An off-centre donor in a parabolic well and a parallel magnetic field

The confinement has ω_x = 0.5, and B = 0.25 lies along z. In effective atomic units and without spin, H = ½(p + A)² + 0.125(x − 2)² − 1/r, with A = (0, 0.25x, 0). Enclose E, the lowest level with even parity under z → −z, in the 3D continuum.

Bounds, including intermediate ones, are rounded outwards (lower ones down, upper ones up), and each ε up to which W ≥ 0 is proved is rounded down. Gaps and percentages come from the printed numbers.

Expanded, H = H₀ − 1/r with H₀ = ½p² + (5/32)x² − ½x + 0.25x p_y + 0.5. Its normal modes have Ω⁴ − 0.3125Ω² = 0, or Ω = 0 and 0.5590, and motion along z is free. So its spectrum in the sector starts at E₀ ≈ 0.2795.

By the diamagnetic inequality, 0.47(p + A)² − 1/r ≥ −0.5/0.94. The rest of H is at least 0.0616, so E ≥ −0.4704. Giving 0.275p² to the attraction puts its level n = 1 at −0.5/0.55. Then H₀ − 0.275p² has Ω⁴ − (9/64)Ω² = 0, or Ω = 0 and 0.375; and a classical minimum of −0.22, so it's at least −0.0325. Together, E ≥ −0.9416. From above, the trial function e^(−λr) with nℓ, m = 1s, 0 has ⟨H⟩ = 0.5λ² − λ + 0.5 + (5/32)/λ², and λ = 1.2 gives E ≤ 0.1286.

To prove E ≥ ε, show that H − ε has no negative eigenvalue. For a share t of the kinetic energy, write H − ε = [t(p² + λ²)/2 − 1/r] + W. The bracket is diagonal in the Sturmians, which are Coulomb functions with the common exponent λ and ⟨1/r⟩ = 1. Its entries are tλn − 1, with n = radial nodes + ℓ + 1, so only the first few are negative. If W ≥ 0, then W ≥ WP(PWP)⁻¹PW for any projector P (Aronszajn), and with P on a few Sturmians that leaves a finite matrix. For one function φ, with w = ⟨s, Wφ⟩ on each Sturmian s, the determinant changes sign, so that one negative eigenvalue is lifted, if ⟨φ, Wφ⟩ + Σw²/(tλn − 1) < 0. Sturmians left out of a table have w = 0.

Take t = 0.39, λ = 1.5 and ε = −0.35. Then H₀ − 0.195p² has Ω⁴ − 0.190625Ω² = 0, or Ω = 0 and 0.43661; and a classical minimum of −39/410, so it's at least 0.12318. That is at least ε + tλ²/2 = 0.08875, so W ≥ 0. For the single Sturmian φ with nℓ, m = 1s, 0,
  Wφ = [0.915/r − 0.275 + (5/32)x² − ½x + 0.25x p_y]φ.
The table has each operator's element between s and φ at λ = 1. By scaling, w is their sum with the weights −0.275/1.5 ≈ −0.18333, 0.15625/1.5³ ≈ 0.046296, −0.5/1.5² ≈ −0.22222 and 0.25/1.5 ≈ 0.16667, plus 0.915 for s = φ.
s (nℓ, m) | overlap | x² | x | x p_y | w | tλn − 1 | w²/(tλn − 1)
1s, 0 | 1 | 1 | 0 | 0 | 0.7780 | −0.415 | −1.459
2s, 0 | −√2/2 | −3√2/2 | 0 | 0 | 0.03143 | 0.17 | 0.0058
2p, 1 | 0 | 0 | −1 | 0 | 0.2222 | 0.17 | 0.2904
2p, −1 | 0 | 0 | 1 | 0 | −0.2222 | 0.17 | 0.2904
3s, 0 | 0 | √3 | 0 | 0 | 0.08019 | 0.755 | 0.008517
3p, 1 | 0 | 0 | 1/2 | 0 | −0.1111 | 0.755 | 0.01635
3p, −1 | 0 | 0 | −1/2 | 0 | 0.1111 | 0.755 | 0.01635
3d, 2 | 0 | 3/2 | 0 | 1/2 | 0.1528 | 0.755 | 0.03092
3d, 0 | 0 | −√6/2 | 0 | 0 | −0.05670 | 0.755 | 0.0043
3d, −2 | 0 | 3/2 | 0 | −1/2 | −0.01389 | 0.755 | 2.6e-4
4s, 0 | 0 | −1/2 | 0 | 0 | −0.02315 | 1.34 | 4.0e-4
4d, 2 | 0 | −√6/4 | 0 | 0 | −0.02835 | 1.34 | 6.0e-4
4d, 0 | 0 | 1/2 | 0 | 0 | 0.02315 | 1.34 | 4.0e-4
4d, −2 | 0 | −√6/4 | 0 | 0 | −0.02835 | 1.34 | 6.0e-4
The last column and ⟨φ, Wφ⟩ = 0.7780 add up to −0.016 < 0. That lifts the bracket's only negative entry, so E ≥ −0.35.

Now P takes all Sturmians with n ≤ N. The upper bound is Rayleigh–Ritz's in the same shells, with its own λ, and both are checked in interval arithmetic.
N | functions | λ | t | lower | upper | gap/binding | seconds, given λ
1 | 1 | 1.6 | 0.36 | −0.33 | 0.13 | 1.2 | 0.01
2 | 4 | 1.3 | 0.36 | −0.176 | −0.055 | 0.31 | 0.01
3 | 10 | 1.5 | 0.29 | −0.148 | −0.084 | 0.16 | 0.01
5 | 35 | 1.5 | 0.27 | −0.1222 | −0.1082 | 0.036 | 0.02
7 | 84 | 2 | 0.17 | −0.1159 | −0.1124 | 0.0089 | 0.04
10 | 220 | 2 | 0.17 | −0.11376 | −0.113416 | 8.8e-4 | 0.2
14 | 560 | 2 | 0.17 | −0.113512 | −0.113495 | 4.3e-5 | 1
With E₀ ≈ 0.2795085, the binding energy obeys 0.393003 ≤ E₀ − E ≤ 0.393021, and relative gaps use its lower end. The earlier lower bounds fall short of the best upper one by 91% (diamagnetic inequality), 211% (shared kinetic energy) and 60% (one-function projection). For a host like GaAs (mass 0.067, permittivity 12.5) the energy unit is 11.7 meV, so this level lies about 4.60 meV below E₀ at 1.69 T.

Perturbation theory from −1/2 adds 0.65625 at first order, and −0.08748 (ℓ = 0), −0.5625 (ℓ = 1) and −149/1536 (ℓ = 2) at second order. Its total, −0.591, is below the best lower bound by 121% of the binding energy.

Keeping only the lowest angular momenta, at N = 10 and the same λ, with t searched afresh:
max ℓ | its weight in ψ at N = 14 (uncertified) | lower | upper
0 | 0.6636 | −0.36 | 0.12
1 | 0.2545 | −0.184 | −0.064
2 | 0.0646 | −0.147 | −0.096
3 | 0.0137 | −0.1208 | −0.1091
4 | 0.0025 | −0.1183 | −0.1115

At N = 10 and λ = 2, a small t leaves more Sturmians with tλn < 1, and a large t makes W ≥ 0 fail sooner:
t | 1/(tλ) | W ≥ 0 is proved up to ε = | lower
0.02 | 25.0 | 0.2341 | none found
0.04 | 12.5 | 0.1885 | none found
0.09 | 5.56 | 0.0739 | −0.1147
0.17 | 2.94 | −0.1124 | −0.11376
0.34 | 1.47 | −0.5269 | −0.527

The best Ritz function's moments (uncertified), with the first trial's in brackets, are ⟨1/r⟩ ≈ 0.743 (1.20), ⟨x²⟩ ≈ 2.20 (0.694), ⟨y²⟩ ≈ 1.45 (0.694), ⟨z²⟩ ≈ 1.56 (0.694), ⟨x⟩ ≈ 1.10 (0) and ⟨L_z⟩ ≈ −0.277 (0).

The sector's lowest level of H + gx is concave in g, and its slope is the mean ⟨x⟩. So the chords between lower bounds at ±g and E ≤ −0.113495 enclose that mean.
g | lower at g | lower at −g | mean ≥ | ≤
0.1 | −0.023840 | −0.251031 | 0.89 | 1.38
0.01 | −0.102712 | −0.124791 | 1.078 | 1.130
0.002 | −0.111314 | −0.115731 | 1.090 | 1.118